Proving Temple's hypothesis for ¹A₁, ³B₂ and ¹B₂ in Li₂⁴⁺ beside a charge −1 (isosceles triangle with apex angle 120°, R = 0.6 bohr)

Two electrons move in the continuum around fixed point charges: Li(1) and Li(2) are each a distance R from X, at an angle of 120°, where R = 0.6. In atomic units Ĥ = h₁ + h₂ + 1/r₁₂, with h = −∇²/2 − 3/r_Li(1) + 1/r_X − 3/r_Li(2). Energies omit the Coulomb energy among the centres, −2·3/0.6 + 9/1.039 ≈ −1.34. The point group is C2v, with Li(1) at (0, 0.52, −0.04), X at (0, 0, 0.26) and Li(2) at (0, −0.52, −0.04). In each of the sectors ¹A₁ (totally symmetric), ³B₂ (transforming like y) and ¹B₂, the levels are E₀ ≤ E₁ ≤ …, with each multiplet counted once. How much repulsion must a bound on E₁ keep for Temple's inequality to bound E₀?

Bounds are rounded outwards (lower ones and ρ down, upper ones up). Gaps and widths come from the printed numbers, and the gaps are rounded up.

For a normalized ψ of K symmetrized correlated Gaussians, λ = ⟨Ĥ⟩ is an upper bound and r = (Ĥ − λ)ψ is the residual. If λ < ρ ≤ E₁, then (Ĥ − E₀)(Ĥ − ρ) ≥ 0, which gives Temple's E₀ ≥ λ − ‖r‖²/(ρ − λ). Even with half its kinetic energy, h is certified to stay above −11.1. So with T the electrons' kinetic energy and any s > 0, Ĥ + c ≥ (T + s)/2 for c = 22.2 + s/2. Dividing the product by Ĥ + c discounts the residual's short wavelengths, and gives the weighted bound E₀ ≥ λ − μ(ρ + c)/(ρ − λ) for a certified μ ≥ 2⟨r|(T + s)⁻¹|r⟩. Both norms are rounded up far enough to cover the rounding of λ.

The states of h below −0.6 are counted by the eigenvalues above 1 of its Birman–Schwinger kernel. Expanding that in 1950 Sturmians, with a bound on the rest, shows that eigenvalue number 31 is at most 0.967, so there are only 30: 13×a₁ + 7×b₂ + 7×b₁ + 3×a₂. Gaussian orbitals |i⟩ approximate those, and 3×a₁ + 2×b₂ + a₂ + b₁ more, marked °, allow for correlation. Bounds on their residuals prove h ≥ Σ eᵢ|i⟩⟨i| − 0.6(1 − P), where P projects on all 37. These are the main ones used below, with their radius about the centre of |charge|, their mean inverse distance from each kind of centre (which shows where they sit) and their e:

orbital | √⟨r²⟩ | ⟨1/r_Li(1)⟩ | ⟨1/r_X⟩ | e
1a₁ | 0.718 | 1.99 | 1.61 | −6.353
1b₂ | 0.845 | 2.01 | 1.34 | −4.946
2a₁ | 1.44 | 0.85 | 0.90 | −2.432
3a₁ | 1.9 | 0.71 | 0.69 | −2.103
2b₂ | 2.3 | 0.65 | 0.55 | −1.685
3b₂ | 2.2 | 0.59 | 0.58 | −1.438
4b₂ | 4.4 | 0.34 | 0.31 | −0.886
8b₂° | 2.0 | 1.82 | 1.08 | −0.234

Without repulsion a configuration has its bare energy, the sum of its e. A state with an electron outside P is only known to lie above −6.353 − 0.6 = −6.953, a ceiling on every bound from these orbitals. Bazley's projection restores part of the repulsion: by Cauchy–Schwarz, 1/r₁₂ is at least the operator that is (Q r₁₂ Q)⁻¹ on a set Q of configurations and 0 elsewhere, so that replacement lowers every level. A bound is set either by an eigenvalue of the matrix inside Q or by something left outside. Q starts from the lowest two configurations. Each later step adds the lowest one outside if that holds the bound down, and otherwise the one that gains most at that step. The first few give a certificate: with their bare energies D on a diagonal and a rounded matrix M ≥ Q r₁₂ Q, completing squares in D + M⁻¹ − x leaves as many negative ones as there are eigenvalues below x. That is done with the exact M⁻¹ and shown rounded, without terms under 0.0005, and rounding M and x can leave it a little below the table's row for the same configurations. The conclusions use each table's last row, and not these short certificates. Each table also shows how far below λ the two bounds on E₀ fall with that ρ, rounded up.

¹A₁ has 16·17/2 (a₁⊗a₁) + 9·10/2 (b₂⊗b₂) + 8·9/2 (b₁⊗b₁) + 4·5/2 (a₂⊗a₂) = 227 configurations. With K = 256 (72 s), λ = −11.3687273, ‖r‖² = 0.359, s = 5, c = 24.7 and μ = 3.87×10⁻⁶.

added to Q | its bare energy | ρ set by | ρ | ρ − λ | Temple gap | weighted gap
nothing |  | (1b₂)² | −9.892 | 1.4767273 | 0.244 | 0.0000389
(1a₁)² | −6.353 − 6.353 = −12.706 | (1b₂)² | −9.892 | 1.4767273 | 0.244 | 0.0000389
(1b₂)² | −4.946 − 4.946 = −9.892 | Q's matrix | −8.834 | 2.5347273 | 0.142 | 0.0000243
1b₂ 2b₂ | −4.946 − 1.685 = −6.631 | Q's matrix | −8.810 | 2.5587273 | 0.141 | 0.0000241
1b₂ 8b₂° | −4.946 − 0.234 = −5.180 | 1a₁ 2a₁ | −8.785 | 2.5837273 | 0.139 | 0.0000239
1a₁ 2a₁ | −6.353 − 2.432 = −8.785 | Q's matrix | −8.785 | 2.5837273 | 0.139 | 0.0000239
1b₂ 4b₂ | −4.946 − 0.886 = −5.832 | Q's matrix | −8.767 | 2.6017273 | 0.138 | 0.0000237
all 227 |  | Q's matrix | −8.668 | 2.7007273 | 0.133 | 0.0000230

Dropping the repulsion already gives ρ > λ. For the first three, with x = −8.811:

rows of M | rows of M⁻¹, to four decimals | diagonal of D + M⁻¹ − x
0.916  −0.277  −0.017 | 1.1891  0.3194  0.0422 | −2.7059
−0.277  1.062  −0.232 | 0.3194  1.0493  0.1114 | −0.0317
−0.017  −0.232  2.233 | 0.0422  0.1114  0.4597 | 2.6397

The quadratic form is about −2.706(v₁ − 0.118v₂ − 0.016v₃)² + 2.640(v₃ + 0.044v₂)² + 0.0008v₂². Outside Q nothing is below 1a₁ 2a₁ at −8.785, so E₁ ≥ −8.811, against the table's −8.810.

³B₂ has 16·9 (a₁⊗b₂) + 8·4 (b₁⊗a₂) = 176 configurations. With K = 256 (64 s), λ = −10.4261686, ‖r‖² = 0.362, s = 5, c = 24.7 and μ = 3.06×10⁻⁶.

added to Q | its bare energy | ρ set by | ρ | ρ − λ | Temple gap | weighted gap
nothing |  | 1a₁ 2b₂ | −8.038 | 2.3881686 | 0.152 | 0.0000214
1a₁ 1b₂ | −6.353 − 4.946 = −11.299 | 1a₁ 2b₂ | −8.038 | 2.3881686 | 0.152 | 0.0000214
1a₁ 2b₂ | −6.353 − 1.685 = −8.038 | 1a₁ 3b₂ | −7.791 | 2.6351686 | 0.138 | 0.0000197
1a₁ 3b₂ | −6.353 − 1.438 = −7.791 | Q's matrix | −7.585 | 2.8411686 | 0.128 | 0.0000185
1a₁ 4b₂ | −6.353 − 0.886 = −7.239 | Q's matrix | −7.575 | 2.8511686 | 0.127 | 0.0000184
1a₁ 8b₂° | −6.353 − 0.234 = −6.587 | Q's matrix | −7.561 | 2.8651686 | 0.127 | 0.0000184
1b₂ 3a₁ | −4.946 − 2.103 = −7.049 | Q's matrix | −7.557 | 2.8691686 | 0.127 | 0.0000183
all 176 |  | Q's matrix | −7.547 | 2.8791686 | 0.126 | 0.0000183

Dropping the repulsion already gives ρ > λ. For the first three, with x = −7.586:

rows of M | rows of M⁻¹, to four decimals | diagonal of D + M⁻¹ − x
1.274  −0.162  0.013 | 0.7923  0.0575  −0.0038 | −2.9207
−0.162  2.231  −0.037 | 0.0575  0.4525  0.0075 | 0.0005
0.013  −0.037  2.128 | −0.0038  0.0075  0.4701 | 0.2651

The quadratic form is about −2.921(v₁ − 0.020v₂ + 0.001v₃)² + 0.265(v₃ + 0.028v₂)² + 0.0014v₂². Outside Q nothing is below 1b₂ 2a₁ at −7.378, so E₁ ≥ −7.586, against the table's −7.585.

¹B₂ has 16·9 (a₁⊗b₂) + 8·4 (b₁⊗a₂) = 176 configurations. With K = 256 (72 s), λ = −9.5419233, ‖r‖² = 0.344, s = 5, c = 24.7 and μ = 5.17×10⁻⁶.

added to Q | its bare energy | ρ set by | ρ | ρ − λ | Temple gap | weighted gap
nothing |  | 1a₁ 2b₂ | −8.038 | 1.5039233 | 0.229 | 0.0000573
1a₁ 1b₂ | −6.353 − 4.946 = −11.299 | 1a₁ 2b₂ | −8.038 | 1.5039233 | 0.229 | 0.0000573
1a₁ 2b₂ | −6.353 − 1.685 = −8.038 | 1a₁ 3b₂ | −7.791 | 1.7509233 | 0.197 | 0.0000500
1a₁ 3b₂ | −6.353 − 1.438 = −7.791 | Q's matrix | −7.572 | 1.9699233 | 0.175 | 0.0000450
1a₁ 8b₂° | −6.353 − 0.234 = −6.587 | Q's matrix | −7.558 | 1.9839233 | 0.174 | 0.0000447
1a₁ 4b₂ | −6.353 − 0.886 = −7.239 | Q's matrix | −7.541 | 2.0009233 | 0.172 | 0.0000444
1b₂ 3a₁ | −4.946 − 2.103 = −7.049 | Q's matrix | −7.533 | 2.0089233 | 0.172 | 0.0000442
all 176 |  | Q's matrix | −7.518 | 2.0239233 | 0.170 | 0.0000439

Dropping the repulsion already gives ρ > λ. For the first three, with x = −7.572:

rows of M | rows of M⁻¹, to four decimals | diagonal of D + M⁻¹ − x
0.720  −0.187  0.018 | 1.4202  0.1195  −0.0100 | −2.3068
−0.187  2.220  −0.037 | 0.1195  0.4606  0.0070 | −0.0054
0.018  −0.037  2.120 | −0.0100  0.0070  0.4719 | 0.2529

The quadratic form is about −2.307(v₁ − 0.052v₂ + 0.004v₃)² + 0.253(v₃ + 0.026v₂)² + 0.0006v₂². Outside Q nothing is below 1b₂ 2a₁ at −7.378, so E₁ ≥ −7.572.

Below, E₀ is enclosed by λ and the smallest gap. Separate Ritz calculations bound E₁ from above. The width of E₀'s enclosure is given relative to the ionization energy (the ion's ground energy, from a separate trial function, less this level's upper bound: −6.348 + 11.368 = 5.020 for ¹A₁, −6.348 + 10.426 = 4.078 for ³B₂, −6.348 + 9.541 = 3.193 for ¹B₂).

sector | leading configurations of E₀ → E₁ (uncertified) | E₀ | width | E₁ | E₁ − E₀
¹A₁ | (1a₁)² (96%) → (1b₂)² (92%) | [−11.3687503, −11.3687273] | 0.00046% | [−8.668, −8.539] | [2.700, 2.830]
³B₂ | 1a₁ 1b₂ (over 99%) → 1a₁ 2b₂ (96%) | [−10.4261869, −10.4261686] | 0.00045% | [−7.547, −7.527] | [2.879, 2.900]
¹B₂ | 1a₁ 1b₂ (97%) → 1a₁ 2b₂ (90%) | [−9.5419672, −9.5419233] | 0.0014% | [−7.518, −7.480] | [2.023, 2.062]

The second Ritz value of ψ's Gaussians, −7.455 in ³B₂ and −7.448 in ¹B₂, is above E₁ and would be a false ρ. The lowest triplet is ³B₂, as the same methods give ³B₁ ≥ −8.120, ³A₁ ≥ −8.076 and ³A₂ ≥ −7.304.